The curvature of the energy in N for hard-core bosons on a graph of seven sites and 14 bonds

The bonds ⟨ij⟩ are 1–2, 1–3, 1–4, 1–5, 1–6, 2–7, 3–4, 3–6, 3–7, 4–5, 4–7, 5–6, 5–7, 6–7. N bosons, at most one to a site, have H = Σ [V nᵢnⱼ − t(bᵢ†bⱼ + bⱼ†bᵢ)]. With E(N) the lowest eigenvalue, is G = E(N + 1) + E(N − 1) − 2E(N) positive?
  (a) N = 2; t = 1 on 1–2, 2–7, 3–4, 3–6, 4–5, 5–6 and 2 elsewhere; V = 1 on 1–2, 2–7, −1 on 3–4, 3–6, 4–5, 5–6 and 6 elsewhere
  (b) N = 2; t = 1; V = 8 on 3–4, 3–6, 4–5, 5–6 and 1 elsewhere

Bounds are rounded outwards (lower ones down, upper ones up). Percentages come from the rounded numbers as printed.

(a) Take N = 1. No off-diagonal element is positive, so by Perron–Frobenius some ground state is nonnegative and has every symmetry. Up to the site permutations (3 4 5 6), (1 7) and (3 5), the amplitudes (with their weights) are ψ₁ on 1000000 (2), ψ₂ on 0100000 (1), ψ₃ on 0010000 (4). The weight w counts the configurations that share an amplitude. H is symmetric for the squared norm Σ wψ², and ⟨H⟩ = Σ wψ(Hψ)/Σ wψ². On the amplitudes, H acts as
  (Hψ)₁ = −ψ₂ − 8ψ₃
  (Hψ)₂ = −2ψ₁
  (Hψ)₃ = −4ψ₁ − 2ψ₃
For any positive ψ, the lowest level is a weighted average of the entry-by-entry ratios Hψ/ψ, as the overlap of ψ with that nonnegative ground state shows. So the least ratio is a lower bound (Barta), while ⟨H⟩ is an upper bound. ψ = (39, 12, 32) gives Hψ = (−268, −78, −220), with ratios of about −6.87, −6.5, −6.875. The least gives E(1) ≥ −55/8 = −6.875, and ⟨H⟩ = (−20904 − 936 − 28160)/(3042 + 144 + 4096) ≤ −6.8662.

Take N = 2. The amplitudes (with their weights) are ψ₁ on 1100000 (2), ψ₂ on 1010000 (8), ψ₃ on 1000001 (1), ψ₄ on 0110000 (4), ψ₅ on 0011000 (4), ψ₆ on 0010100 (2). Now
  (Hψ)₁ = ψ₁ − ψ₃ − 8ψ₄
  (Hψ)₂ = 4ψ₂ − 2ψ₃ − ψ₄ − 4ψ₅ − 2ψ₆
  (Hψ)₃ = −2ψ₁ − 16ψ₂
  (Hψ)₄ = −4ψ₁ − 2ψ₂ − 2ψ₄
  (Hψ)₅ = −8ψ₂ − ψ₅ − 2ψ₆
  (Hψ)₆ = −8ψ₂ − 4ψ₅
ψ = (14, 17, 33, 13, 23, 25) gives Hψ = (−123, −153, −300, −116, −209, −228), with ratios of about −8.79, −9, −9.09, −8.92, −9.09, −9.12. The least gives E(2) ≥ −9.12, and ⟨H⟩ = (−3444 − 20808 − 9900 − 6032 − 19228 − 11400)/(392 + 2312 + 1089 + 676 + 2116 + 1250) ≤ −9.0379.

Take N = 3. The amplitudes (with their weights) are ψ₁ on 1110000 (8), ψ₂ on 1100001 (1), ψ₃ on 1011000 (8), ψ₄ on 1010100 (4), ψ₅ on 1010001 (4), ψ₆ on 0111000 (4), ψ₇ on 0110100 (2), ψ₈ on 0011100 (4). Now
  (Hψ)₁ = 5ψ₁ − 2ψ₂ − ψ₅ − 4ψ₆ − 2ψ₇
  (Hψ)₂ = −16ψ₁ + 2ψ₂
  (Hψ)₃ = 11ψ₃ − 2ψ₄ − 4ψ₅ − ψ₆ − 4ψ₈
  (Hψ)₄ = −4ψ₃ + 12ψ₄ − 4ψ₅ − ψ₇ − 4ψ₈
  (Hψ)₅ = −2ψ₁ − 8ψ₃ − 4ψ₄ + 10ψ₅
  (Hψ)₆ = −8ψ₁ − 2ψ₃ − ψ₆ − 2ψ₇
  (Hψ)₇ = −8ψ₁ − 2ψ₄ − 4ψ₆
  (Hψ)₈ = −8ψ₃ − 4ψ₄ − 4ψ₈
ψ = (22, 33, 11, 12, 10, 36, 40, 29) gives Hψ = (−190, −286, −95, −96, −80, −314, −344, −252), with ratios of about −8.64, −8.67, −8.64, −8, −8, −8.72, −8.6, −8.69. The least gives E(3) ≥ −157/18 ≥ −8.7223, and ⟨H⟩ = (−33440 − 9438 − 8360 − 4608 − 3200 − 45216 − 27520 − 29232)/(3872 + 1089 + 968 + 576 + 400 + 5184 + 3200 + 3364) ≤ −8.6320.

Hence G ≥ −8.7223 − 6.875 − 2·(−9.0379) = 2.4785 and G ≤ −8.632 − 6.8662 − 2·(−9.12) = 2.7418, a range of 10% of the uncertified numerical value 2.578. So G > 0, and at any chemical potential μ strictly between −2.1629 and 0.3156, E − μN is lower at N = 2 than at 1 or 3.

(b) Take N = 1. Up to the site permutations (3 4 5 6), (1 7) and (3 5), the amplitudes (with their weights) are ψ₁ on 1000000 (2), ψ₂ on 0100000 (1), ψ₃ on 0010000 (4). Now
  (Hψ)₁ = −ψ₂ − 4ψ₃
  (Hψ)₂ = −2ψ₁
  (Hψ)₃ = −2ψ₁ − 2ψ₃
ψ = (25, 12, 23) gives Hψ = (−104, −50, −96), with ratios of about −4.16, −4.17, −4.17. The least gives E(1) ≥ −96/23 ≥ −4.1740, and ⟨H⟩ = (−5200 − 600 − 8832)/(1250 + 144 + 2116) = −7316/1755 ≤ −4.1686.

Take N = 2. The amplitudes (with their weights) are ψ₁ on 1100000 (2), ψ₂ on 1010000 (8), ψ₃ on 1000001 (1), ψ₄ on 0110000 (4), ψ₅ on 0011000 (4), ψ₆ on 0010100 (2). Now
  (Hψ)₁ = ψ₁ − ψ₃ − 4ψ₄
  (Hψ)₂ = −ψ₂ − ψ₃ − ψ₄ − 2ψ₅ − ψ₆
  (Hψ)₃ = −2ψ₁ − 8ψ₂
  (Hψ)₄ = −2ψ₁ − 2ψ₂ − 2ψ₄
  (Hψ)₅ = −4ψ₂ + 8ψ₅ − 2ψ₆
  (Hψ)₆ = −4ψ₂ − 4ψ₅
ψ = (17, 20, 34, 20, 9, 21) gives Hψ = (−97, −113, −194, −114, −50, −116), with ratios of about −5.71, −5.65, −5.71, −5.7, −5.56, −5.52. The least gives E(2) ≥ −97/17 ≥ −5.7059, and ⟨H⟩ = (−3298 − 18080 − 6596 − 9120 − 1800 − 4872)/(578 + 3200 + 1156 + 1600 + 324 + 882) ≤ −5.6545.

Take N = 3. The amplitudes (with their weights) are ψ₁ on 1110000 (8), ψ₂ on 1100001 (1), ψ₃ on 1011000 (8), ψ₄ on 1010100 (4), ψ₅ on 1010001 (4), ψ₆ on 0111000 (4), ψ₇ on 0110100 (2), ψ₈ on 0011100 (4). Now
  (Hψ)₁ = −ψ₂ − ψ₅ − 2ψ₆ − ψ₇
  (Hψ)₂ = −8ψ₁ + 2ψ₂
  (Hψ)₃ = 10ψ₃ − 2ψ₄ − 2ψ₅ − ψ₆ − 2ψ₈
  (Hψ)₄ = −4ψ₃ + 2ψ₄ − 2ψ₅ − ψ₇ − 2ψ₈
  (Hψ)₅ = −2ψ₁ − 4ψ₃ − 2ψ₄
  (Hψ)₆ = −4ψ₁ − 2ψ₃ + 8ψ₆ − 2ψ₇
  (Hψ)₇ = −4ψ₁ − 2ψ₄ − 4ψ₆
  (Hψ)₈ = −4ψ₃ − 2ψ₄ + 14ψ₈
ψ = (23, 27, 7, 17, 22, 14, 37, 4) gives Hψ = (−114, −130, −30, −83, −108, −68, −182, −6), with ratios of about −4.96, −4.81, −4.29, −4.88, −4.91, −4.86, −4.92, −1.5. The least gives E(3) ≥ −114/23 ≥ −4.9566, and ⟨H⟩ = (−20976 − 3510 − 1680 − 5644 − 9504 − 3808 − 13468 − 96)/(4232 + 729 + 392 + 1156 + 1936 + 784 + 2738 + 64) ≤ −4.8778.

Hence G ≥ −4.9566 − 4.174 − 2·(−5.6545) = 2.1784 and G ≤ −4.8778 − 4.1686 − 2·(−5.7059) = 2.3654, a range of 8.3% of the numerical value 2.258. So G > 0, and at any chemical potential μ strictly between −1.4805 and 0.6979, E − μN is lower at N = 2 than at 1 or 3.